Anticommuting sets for the XY model in a field on a triangle

Each site has a spin ½ with Pauli matrices X, Y, Z, and a string is a product of these. Enclose the lowest eigenvalue E₀ of
  (a) H = 3X₁X₂ + 3X₁X₃ + 3X₂X₃ + Y₁Y₂ + Y₁Y₃ + Y₂Y₃ − 4Z₁ − 4Z₂ − 4Z₃
  (b) H = −3X₁X₂ − 2X₁X₃ − 3X₂X₃ − 2Y₁Y₂ − Y₁Y₃ − 2Y₂Y₃ − 5Z₁ − 3Z₂ − 5Z₃
  (c) H = −4X₁X₂ − X₁X₃ − X₂X₃ − 4Y₁Y₂ − 2Y₁Y₃ − 2Y₂Y₃ − 5Z₁ − 5Z₂ − 2Z₃

Bounds are rounded outwards (lower ones down, upper ones up). Percentages come from the rounded numbers as printed.

(a) Giving each term its own lowest eigenvalue, E₀ ≥ −24. These terms anticommute:
  X₁X₂ with Y₁Y₃, Y₂Y₃, Z₁, Z₂
  X₁X₃ with Y₁Y₂, Y₂Y₃, Z₁, Z₃
  X₂X₃ with Y₁Y₂, Y₁Y₃, Z₂, Z₃
  Y₁Y₂ with Z₁, Z₂
  Y₁Y₃ with Z₁, Z₃
  Y₂Y₃ with Z₂, Z₃
A sum Σ aP of mutually anticommuting strings squares to Σ a², so it is at least −√(Σ a²). Splitting the terms into such groups,
  −4Z₁ + 3X₁X₂ + Y₁Y₃ ≥ −√(16 + 9 + 1) = −√26
  −4Z₂ + Y₁Y₂ + 3X₂X₃ ≥ −√(16 + 1 + 9) = −√26
  3X₁X₃ − 4Z₃ + Y₂Y₃ ≥ −√(9 + 16 + 1) = −√26
and E₀ ≥ −3√26 ≥ −15.2971.

For an upper bound, start from the state with Z₁ = Z₂ = Z₃ = 1. With c = cos θ and s = sin θ, U = exp(iθG/2) has U†PU = cP + i·sPG if P anticommutes with G. Apply U in turn for
  G = X₁Y₃, c₁ = 24/25, s₁ = 7/25
  G = Y₁X₂, c₂ = 40/41, s₂ = 9/41
Only products of the fixed strings have nonzero means in the starting state, so ⟨X₁X₂⟩ = −c₁s₂ = −216/1025, ⟨X₁X₃⟩ = −s₁c₂ = −56/205, ⟨X₂X₃⟩ = 0, ⟨Y₁Y₂⟩ = s₂ = 9/41, ⟨Y₁Y₃⟩ = s₁ = 7/25, ⟨Y₂Y₃⟩ = s₁s₂ = 63/1025, ⟨Z₁⟩ = c₁c₂ = 192/205, ⟨Z₂⟩ = c₂ = 40/41, ⟨Z₃⟩ = c₁ = 24/25. This gives ⟨H⟩ = 3·(−216/1025) + 3·(−56/205) + 9/41 + 7/25 + 63/1025 − 4·(192/205) − 4·(40/41) − 4·(24/25) ≤ −12.3795.

Hence −15.2971 ≤ E₀ ≤ −12.3795, a gap of 24% of the trial energy's depth below the spectrum's mean (at 0). Numerically (uncertified) E₀ ≈ −12.4900, so the lower bound has 96% of the slack.

(b) Term by term, E₀ ≥ −26. Grouping the terms,
  −5Z₁ − 3X₁X₂ − Y₁Y₃ ≥ −√(25 + 9 + 1) = −√35
  −3Z₂ − 2Y₁Y₂ − 3X₂X₃ ≥ −√(9 + 4 + 9) = −√22
  −2X₁X₃ − 5Z₃ − 2Y₂Y₃ ≥ −√(4 + 25 + 4) = −√33
and E₀ ≥ −√22 − √33 − √35 ≥ −16.3511.

Putting a = ⟨P⟩ gives Σ⟨P⟩² ≤ 1 on any such set. These inequalities can be added with weights, even where the sets overlap. The weighted sets
  7 × {X₁X₃, Y₁Y₂, Z₁}
  2 × {X₁X₂, Y₁Y₃, Z₁}
  8 × {X₂X₃, Y₁Y₃, Z₃}
  6 × {X₁X₂, Y₂Y₃, Z₂}
  1 × {X₁X₃, Y₂Y₃, Z₃}
add up to 8⟨X₁X₂⟩² + 8⟨X₁X₃⟩² + 8⟨X₂X₃⟩² + 7⟨Y₁Y₂⟩² + 10⟨Y₁Y₃⟩² + 7⟨Y₂Y₃⟩² + 9⟨Z₁⟩² + 6⟨Z₂⟩² + 9⟨Z₃⟩² ≤ 24. By Cauchy–Schwarz, with each squared coupling divided by its coefficient in that sum,
  ⟨H⟩² ≤ 24·(9/8 + 4/8 + 9/8 + 4/7 + 1/10 + 4/7 + 25/9 + 9/6 + 25/9) = 27842/105,
so E₀ ≥ −16.2838.

For an upper bound, take the state (unnormalized, with Z = 1 on ↑):
  5|↑↑↓⟩ + 7|↑↓↑⟩ + 5|↓↑↑⟩ + |↓↓↓⟩ on sites 1, 2 and 3, with ⟨Z₁⟩ = ⟨Z₃⟩ = 12/25, ⟨Z₂⟩ = 0, ⟨X₁X₂⟩ = ⟨X₂X₃⟩ = 4/5, ⟨X₁X₃⟩ = 16/25, ⟨Y₁Y₂⟩ = ⟨Y₂Y₃⟩ = 3/5, ⟨Y₁Y₃⟩ = 9/25
This gives ⟨H⟩ = −3·(4/5) − 2·(16/25) − 3·(4/5) − 2·(3/5) − 9/25 − 2·(3/5) − 5·(12/25) − 5·(12/25) = −13.64.

Hence −16.2838 ≤ E₀ ≤ −13.64, a gap of 19% of the trial energy's depth below the spectrum's mean (at 0). Numerically E₀ ≈ −13.6965, so the lower bound has 98% of the slack. In the numerical ground state the sets have Σ⟨P⟩² ≈ 1.00, 1.00, 1.00, 1.00, 1.00. Equality in the bound would need, among other things, ⟨Z₂⟩ ≈ 0.74, ⟨Z₁⟩ ≈ 0.82 and ⟨Z₃⟩ ≈ 0.82, where that state has −0.07, 0.53 and 0.53.

(c) Term by term, E₀ ≥ −26. Grouping the terms,
  −5Z₁ − 4X₁X₂ − 2Y₁Y₃ ≥ −√(25 + 16 + 4) = −3√5
  −5Z₂ − 4Y₁Y₂ − X₂X₃ ≥ −√(25 + 16 + 1) = −√42
  −X₁X₃ − 2Z₃ − 2Y₂Y₃ ≥ −√(1 + 4 + 4) = −3
and E₀ ≥ −3 − 3√5 − √42 ≥ −16.1890.

The weighted sets
  2 × {X₁X₃, Y₁Y₂, Z₁}
  1 × {X₂X₃, Y₁Y₂, Z₂}
  1 × {X₁X₂, Y₁Y₃, Z₁}
  1 × {X₂X₃, Y₁Y₃, Z₃}
  2 × {X₁X₂, Y₂Y₃, Z₂}
add up to 3⟨X₁X₂⟩² + 2⟨X₁X₃⟩² + 2⟨X₂X₃⟩² + 3⟨Y₁Y₂⟩² + 2⟨Y₁Y₃⟩² + 2⟨Y₂Y₃⟩² + 3⟨Z₁⟩² + 3⟨Z₂⟩² + ⟨Z₃⟩² ≤ 7. By Cauchy–Schwarz,
  ⟨H⟩² ≤ 7·(16/3 + 1/2 + 1/2 + 16/3 + 4/2 + 4/2 + 25/3 + 25/3 + 4) = 763/3,
so E₀ ≥ −15.9479.

For an upper bound, take the state:
  |↑↑↓⟩ + |↑↓↑⟩ + |↓↑↑⟩ on sites 1, 2 and 3, with ⟨Z₁⟩ = ⟨Z₂⟩ = ⟨Z₃⟩ = 1/3, ⟨X₁X₂⟩ = ⟨X₁X₃⟩ = ⟨Y₁Y₂⟩ = ⟨Y₁Y₃⟩ = ⟨X₂X₃⟩ = ⟨Y₂Y₃⟩ = 2/3
This gives ⟨H⟩ = −4·(2/3) − 2/3 − 2/3 − 4·(2/3) − 2·(2/3) − 2·(2/3) − 5·(1/3) − 5·(1/3) − 2·(1/3) = −40/3 ≤ −13.3333.

Hence −15.9479 ≤ E₀ ≤ −13.3333, a gap of 20% of the trial energy's depth below the spectrum's mean (at 0). Numerically E₀ ≈ −13.4075, so the lower bound has 97% of the slack. In the ground state the sets have Σ⟨P⟩² ≈ 1.00, 1.00, 1.00, 1.00, 1.00. Equality in the bound would need, among other things, ⟨Z₁⟩ ≈ 0.73, ⟨Z₂⟩ ≈ 0.73 and ⟨Z₃⟩ ≈ 0.88, where that state has 0.38, 0.38 and 0.24.